¹⁰⁴Te in the d5/2–g7/2 shell model with a surface delta force, spin 2

¹⁰⁴Te is modelled as two protons and two neutrons outside an inert ¹⁰⁰Sn core, in the finite basis of the orbits 1d5/2 and 0g7/2 at ε = 0 and 0.2 MeV. They interact only through the surface delta force −4πA δ(Ω₁₂), with all radial integrals set to 1 and A = 0.2 MeV for pairs of isospin 0 and 0.15 MeV for isospin 1. Bound E, the lowest of the 99 levels with spin I = 2.

Bounds are rounded outwards (lower ones down, upper ones up). Gaps come from the printed numbers, and each set of other percentages is rounded to sum to 100%, counting any unlisted rest.

Diagonal elements of the interaction V, in MeV:
d5/2–d5/2, J = 0…5: −0.45, −0.33, −0.10, −0.18, −0.04, −0.29
d5/2–g7/2, J = 1…6: −1.03, −0.37, −0.25, −0.25, −0.11, −0.33 (T = 0) and 0, −0.03, 0, −0.08, 0, −0.21 (T = 1)
g7/2–g7/2, J = 0…7: −0.60, −0.42, −0.14, −0.20, −0.07, −0.19, −0.03, −0.33
Between J = 0 pairs in d5/2, g7/2, V ≈ [−0.45, −0.52; −0.52, −0.60].

Average over all determinants of protons (d5/2)², neutrons (d5/2)². Pair counts times means of the unrounded V, isospin 0 then 1, are (7/3)·(−0.257) + (11/3)·(−0.090) for d5/2–d5/2. With Σε = 0, this centroid, taken without regard to spin, is −0.93.

H is the sum over 6 pairs of V + (ε₁ + ε₂)/3, whose lowest eigenvalues, with their (J, T), are at least −1.325 (1, 0), −0.979 (0, 1), −0.333 (1, 0) and −0.319 (5, 0). So E ≥ 6·(−1.325) ≥ −7.95. By Yang's bound one pair state holds at most 4·26/(2·28) = 13/7 pairs, so filling the multiplets gives E ≥ (39/7)·(−1.325) + (3/7)·(−0.979) ≥ −7.81.

Minimizing ⟨H⟩ over two-body density matrices that obey necessary conditions gives a lower bound. Coupled to good angular momentum, the matrix has 43 entries, with ⟨I²⟩ = 6 (which fixes the spin only on average). D, Q and G require ⟨O†O⟩ ≥ 0 for O = aa, a†a† and a†a, and T1 and T2 require ⟨O†O + OO†⟩ ≥ 0 for a†a†a† and a†a†a, in blocks labelled by the rank and isospin of O. Where a row's optimum clearly violates a block not yet imposed, one is named.
conditions | blocks, largest size | E ≥ | gap | violated eigenvalue | time
D | 14, 3 | −5.81 | 155% | G(0, 1): −0.29 | 20 ms
DQ | 28, 3 | −5.81 | 155% | G(0, 1): −0.29 | 30 ms
DG | 30, 4 | −3.93 | 57% | T2(5/2, 1/2): −0.036 | 50 ms
DQG | 44, 4 | −3.93 | 57% | T2(5/2, 1/2): −0.036 | 60 ms
+T1 | 63, 17 | −3.93 | 57% | T2(5/2, 1/2): −0.036 | 0.2 s
+T2 | 84, 49 | −3.69 | 45% | – | 0.6 s
From above, diagonalization (721 states, 30 ms) gives −2.84. So −3.69 ≤ E ≤ −2.84 MeV, with the lower bound from the +T2 row, whose own certificate isn't printed. Gaps to that upper bound are shares of 1.91 MeV, the trial state's gain below the centroid.

In the trial state, the DQG certificate's squares make up its gap of 1.09 MeV (G 94%, D 6%). Of its 16 G blocks, these matter most. Listed, from unrounded values, are the lowest eigenvalue at the DQ optimum, the MeV lost if the block is dropped, its squares' value in the trial state, and the main transitions in its leading square.
block | eigenvalue | loss | value | transitions
(0, 1) | −0.29 | 0.068 | <0.001 | 59% g7/2→g7/2, 41% d5/2→d5/2
(5, 0) | −0.15 | 0.040 | 0.77 | 37% g7/2→d5/2, 27% g7/2→g7/2, 24% d5/2→g7/2
(6, 1) | −0.15 | 0.029 | 0.12 | 55% g7/2→d5/2, 30% d5/2→g7/2, 15% g7/2→g7/2
(1, 0) | −0.10 | 0.017 | 0.003 | 44% g7/2→d5/2, 24% d5/2→g7/2, 17% d5/2→d5/2
(4, 1) | −0.16 | 0.013 | 0.13 | 39% g7/2→g7/2, 25% g7/2→d5/2, 20% d5/2→d5/2

The orbits' occupations (uncertified), and the number of pairs in the fullest J = 0 isotriplet:
optimum | d5/2 | g7/2 | pairs
DQ | 1.29 | 2.71 | <0.001
DQG | 1.87 | 2.13 | 0.41
+T1 | 1.87 | 2.13 | 0.41
+T2 | 2.01 | 1.99 | 0.83
diagonalization | 2.11 | 1.89 | 0.72

The lowest level of each of these spins, with the same H, has these two lower bounds and upper bound:
I | DQG | +T2 | E ≤
0 | −3.97 | −3.73 | −3.70
2 | −3.93 | −3.69 | −2.84
4 | −3.83 | −3.53 | −2.63
6 | −3.66 | −3.28 | −2.75
8 | −3.36 | −2.92 | −1.29
10 | −2.47 | −2.35 | −1.17
Above the I = 0 level, I = 2 lies at 0.01 to 0.89, I = 6 lies at 0.42 to 0.98 and I = 4 lies at 0.17 to 1.10 MeV, and I = 8 and 10 lie above it too. A mixture of the I = 0 and 6 trial states has the same ⟨I²⟩ as I = 2 and an energy of at most −3.56, so no further positivity condition could lift that spin's bound above that energy.